The dipole moment μ_z of 1,8-naphthyridine from density matrices under an energy cap

1,8-Naphthyridine, C₈H₆N₂, has the SMILES c1cnc2ncccc2c1, whose order numbers its heavy atoms. It is held planar, with these (y, z) in Å and their images under y → −y: C1 (2.40, −0.39), C2 (2.29, 1.03), N3 (1.15, 1.69), C4 (0, 0.97), C8 (−1.25, −1.13), C9 (0, −0.47). Hydrogens lie on the outer bisectors, with C–H = 1.09 Å. Ĥ is the Coulomb Hamiltonian of 8 of its 10 valence π electrons (60 electrons in all are frozen) in 8 orbitals: π₂² π₃² π₄² π₅² of Hartree–Fock (RHF) in 6-31G, and the lowest 4 of the 5 virtual π combinations closest to the STO-3G space. Its rounded integrals define a finite-basis problem, not the continuum one. Energies are in mEh, with totals counted from E(RHF) = −415.159 Eh. The Fock levels are π₂ −489 (19% each on C2 and C6), π₃ −441 (18% each on C10 and C8), π₄ −341, π₅ −341, π₆ 132 (19% each on C10 and C8), π₇ 181 (23% on C4), π₈ 253 (16% each on C10 and C8) and π₉ 344 (18% each on C1 and C7). Percentages are uncertified weights of orbitals on atoms and, below, of vectors in excitations i → a of the RHF determinant (only the largest are listed).

ψ is the lowest of 900 ¹A₁ states (in C₂v), and A is the dipole moment μ_z, Σqz over all charges q, about the centre of nuclear charge (in D). Operators are projected on these states. Enclose ⟨A⟩ in ψ by semidefinite programs over the 580 elements of the one- and two-electron density matrices, given the electron number N, the spin S and an upper bound U on the energy. Bounds are rounded outwards. Widths are taken from the printed bounds; other table entries, intermediate steps and diagnostics use unrounded values.

The one-electron matrix of A has the rounded eigenvalues −6.88, −3.77, −3.56, −2.67, 3.23, 3.29, 3.65, 6.71, and the frozen electrons add −5.66. Filling the unrounded ones from either end with 4 pairs gives A₋ = −39.5 ≤ A ≤ A₊ = 28.1. Shell by shell, RHF gives −5.661 (frozen electrons) − 2×1.501 (π₂) + 2×1.235 (π₃) + 2×0.465 (π₄) + 2×0.049 (π₅) ≈ −5.17. Every state has ⟨O†O⟩ ≥ 0 for O ~ aa (D), a†a† (Q) and a†a (G), and ⟨O†O + OO†⟩ ≥ 0 for aaa (T1) and a†aa (T2). For O ~ a†a that keep its spin and spatial symmetry, the eigenstate ψ also obeys 12 Brillouin equations ⟨[Ĥ, O]⟩ = 0 (B) and, being the lowest, stability, ⟨[O†, [Ĥ, O]]⟩ ≥ 0 (St). So ⟨A⟩ lies between the extremes of A over all density matrices that pass these tests and have ⟨Ĥ⟩ ≤ U; no gap is needed. With U = −82.06, from full CI, verified dual solutions give these intervals, whose widths are in units of 0.0807, the distance from RHF's −5.1655 to the uncertified true −5.0848:
conditions | largest block | seconds | energy ≥ | ⟨A⟩ | width
D and occupations ≤ 2 | 20 | 0.43 | −1800 | [−38.5, 27.7] | 820
DQ | 20 | 0.42 | −639 | [−14.9, 3.8] | 230
DQG | 32 | 0.86 | −99 | [−7.8, −2.6] | 64
DQG + B | 32 | 0.78 | −99 | [−6.1, −4.3] | 22
DQG + T1 + T2 | 256 | 31 | −82.80 | [−5.7, −4.5] | 15
DQG + T1 + T2 + B | 256 | 29 | −82.80 | [−5.23, −4.95] | 3.5

B removes 65% of the DQG width. It cannot raise the energy bound, since the relaxed set is closed under orbital rotations. T1 and T2 take the distance from that bound to U from 16.94 to 0.74, for which a square-root law predicts a width of 5.2×√(0.74/16.94) ≈ 1.1; it is 1.2. Keeping occupations between 0 and 2, DQG + B gives [−6.5, −4.0] without D, [−6.4, −4.1] without Q and [−13.0, 1.4] without G.

On states of this N and S, with the squares O†O sorted by O's spin, the DQG certificates read, with rounded multipliers, A + 7.8 ⪰ 0.0807(U − Ĥ) + squares, whose mean in ψ includes 50% from singlet G, 21% from triplet G and 12% from singlet D; and −2.6 − A ⪰ 0.0781(U − Ĥ) + squares, whose mean in ψ includes 55% from singlet G, 18% from triplet G and 11% from singlet D. DQG's extreme one-electron density matrices (uncertified) differ most in:
element | of A | at the minimum | in ψ | at the maximum
π₄–π₆ | 3.5 | −0.132 | 0.031 | 0.167
π₅–π₇ | 3.42 | −0.148 | −0.025 | 0.108
π₃–π₈ | 3.06 | −0.081 | 0.005 | 0.094
π₂–π₉ | 0.21 | −0.030 | −0.005 | 0.004
The minimum has |⟨[Ĥ, O]⟩| = 160 for the rotation of π₄ into π₆, and a violated doublet T2 condition, led by a†(π₆) a(π₄) a(π₈). The maximum has |⟨[Ĥ, O]⟩| = 160 for the rotation of π₅ into π₇, and a violated doublet T2 condition, led by a†(π₄) a(π₂) a(π₆).

Looser caps give these intervals, beside the extremes over genuine states under the same cap:
cap U | all ¹A₁ states (uncertified) | DQG | DQG + B | DQG + B + St
none | – | [−39.5, 28.1] | [−34.5, 21.3] | [−20.1, 8.7]
0 (RHF) | [−11.1, 0.7] | [−11.7, 1.2] | [−7.9, −2.7] | [−7.9, −2.7]
−75.6 (CISD) | [−6.7, −3.5] | [−8.3, −2.1] | [−6.3, −4.1] | [−6.3, −4.1]
−82.06 (full CI) | [−5.15, −5.02] | [−7.8, −2.6] | [−6.1, −4.3] | [−6.1, −4.3]

Under the RHF and CISD caps, DQG + B gives a narrower interval than perfect knowledge of which density matrices belong to states would. With no cap, B and St leave 43% of DQG's interval, and B alone 83%. Every interval contains the RHF value, −5.166, so the direction of the correlation shift is not decided. ⟨A⟩ is negative, as DQG is the first to prove.